Lower bounds from spin-reflection positivity for an acyclic C₁₁H₁₃ radical in the Pariser–Parr–Pople model

The molecule is C₁₁H₁₃, with the SMILES [CH2]C(=C)C(=C)C=CC(=C)C=C. Its 11 carbons, numbered in that order, have one π orbital each, and the 10 bonds are 1–2–3, 4–5, 6–7–8–9, 10–11, 2–4, 4–6 and 8–10. The Hamiltonian is H = −t Σ hᵢⱼ + U Σ nᵢ↑nᵢ↓ + Σ Vᵢⱼ(nᵢ − 1)(nⱼ − 1), where hᵢⱼ = Σσ (c†ᵢσ cⱼσ + h.c.) hops along a bond. Here t = 2.4 eV and U = 11.26 eV. The geometry is idealized as flat, with bonds of 1.4 Å and 120° angles; 1–2–4–5, 2–4–6–7, 4–6–7–8, 6–7–8–10 and 7–8–10–11 are trans. The last sum has each pair of atoms once. At r Å apart, Vᵢⱼ is Ohno's form U/√(1 + (Ur/14.4)²) rounded to 0.01 eV, which at the shortest distances gives 7.59 eV at 1.40 Å, 5.25 eV at 2.425 Å and 4.68 eV at 2.80 Å.

E(M) is the lowest energy of this finite lattice model with 11 π electrons and Sᶻ = M, that is, with total spin at least M. We certify these energies and the spin gap.

Bounds are rounded outwards (lower ones down, upper ones up), unless marked ≈. Differences and percentages come from the printed numbers, and errors marked < are rounded up.

Atoms 1, 3, 4, 7, 9 and 10 form one sublattice, against five in the other, and we start from half the difference, M = 1/2. Exchange particles and holes for the down spins, with a sign on one sublattice. A state becomes a 462×462 matrix W, indexed by the occupations a of six up electrons and b of six down holes. H acts as L(W) = TW + WT + D∘W, where T is the spinless hopping, ∘ multiplies entries, and D(a, b) = ½Σᵢⱼ Vᵢⱼ(aᵢ − bᵢ)(aⱼ − bⱼ) with Vᵢᵢ = 11.26 eV. Moving one electron from atom 1 to 2 costs D = 11.26 − 7.59 = 3.67 eV. The matrix V has no eigenvalue below 1.81 eV, so the cross term −a·Vb is minus a Gram matrix.

Replacing a Hermitian W by |W| can't raise that term and changes no other, so some lowest state has W₀ ⪰ 0 (Lieb). If W ≻ 0 and L(W) ⪰ eW, then E(1/2) tr(W₀W) = tr(W₀L(W)) ≥ e tr(W₀W). This matrix form of Barta's bound needs only 462×462 factorizations for 213,444 amplitudes. The Hückel levels are ±5.086, ±4.435, ±2.782, ±1.837, ±0.977 and 0 eV. W = 1 has L(W) = 2T, so the lowest six give e ≈ 2×(−15.117) = −30.234 eV. The best determinant found gives −19.81693 eV and a converged Lanczos vector −21.36778 eV. Errors below are measured from the latter, as shares of the correlation energy between the two, 1.55085 eV.

The matrix exp(−βT) is a projected spin-density-wave state, and multiplying its entries by exp(−gD), a Jastrow factor, keeps it positive (β and g are in 1/eV). With tr W² = 1 and δ = 10⁻⁷ added to the diagonal, the largest e and the Rayleigh quotient bracket E(1/2) (a dash is below −100):

β | g = 0 | g = 0.02 | g = 0.05 | g = 0.07 | g = 0.1
0.3 | [−29.5, −18.9] | [−23.7, −18.7] | [−23.2, −18.1] | [−23.5, −17.6] | [−23.9, −16.8]
0.5 | [–, −19.9] | [−66, −20.2] | [−24.5, −20.2] | [−22.25, −20.1] | [−22.9, −19.7]
0.7 | [–, −19.8] | [–, −20.3] | [−38, −20.71] | [−24.1, −20.78] | [−22.8, −20.65]
1.5 | [–, −19.3] | [–, −20.0] | [−66, −20.74] | [−46, −21.00] | [−33, −21.14]
3 | [–, −19.2] | [–, −19.9] | [−81, −20.68] | [−65, −20.98] | [−53, −21.15]
10 | [–, −19.2] | [–, −19.9] | [–, −20.67] | [–, −20.97] | [–, −21.14]

The best lower bound here, at β = 0.5 and g = 0.07, errs by 57%, and the best upper bound, at β = 3 and g = 0.1, by 14%. The latter state's own lower bound is worse than that of W = 1. Lanczos vectors grown from W = 1 needn't be positive, so δ is tuned for their lower bounds.

steps | least eigenvalue of W | δ | E(1/2) ≥ | error | E(1/2) ≤ | error
4 | −0.04 | 0.1 | −25.24 | 250% | −17.395 | 256%
8 | −0.01 | 0.1 | −22.70 | 86% | −20.714 | 42%
12 | −0.02 | 0.3 | −25.49 | 266% | −21.240 | 8.2%
16 | −0.01 | 0.1 | −26.90 | 357% | −21.354 | 0.89%
24 | −9×10⁻⁴ | 0.03 | −26.94 | 359% | −21.36771 | 0.0045%
32 | −10⁻⁵ | 10⁻⁴ | −21.98 | 39% | −21.36778 | <0.0007%

After 111 Lanczos steps, W's eigenvalues begin 0.905, 0.229, 0.177, 0.168 and 0.146, and 11 of the 462 are below 10⁻⁷. With δ = 10⁻⁹ it proves −21.36780 ≤ E(1/2) ≤ −21.36778 eV, in 2.9 s. Other sectors go the same way.

M | size of W | free electrons | E(M) ≥ | E(M) ≤ | E(M) − E(M − 1)
1/2 | 462 | −30.234 | −21.3678 | −21.3677 | –
3/2 | 330 | −28.280 | −19.8084 | −19.8083 | [1.5593, 1.5595]
5/2 | 165 | −24.606 | −17.2254 | −17.2253 | [2.5829, 2.5831]
7/2 | 55 | −19.042 | −13.3586 | −13.3585 | [3.8667, 3.8669]
9/2 | 11 | −10.172 | −6.9442 | −6.9441 | [6.4143, 6.4145]
11/2 | 1 | 0.000 | 0.0000 | 0.0000 | [6.9441, 6.9442]

So the ground state is a doublet, and the lowest state of higher spin is 1.5593 to 1.5595 eV above it, against 1.954 eV for free electrons.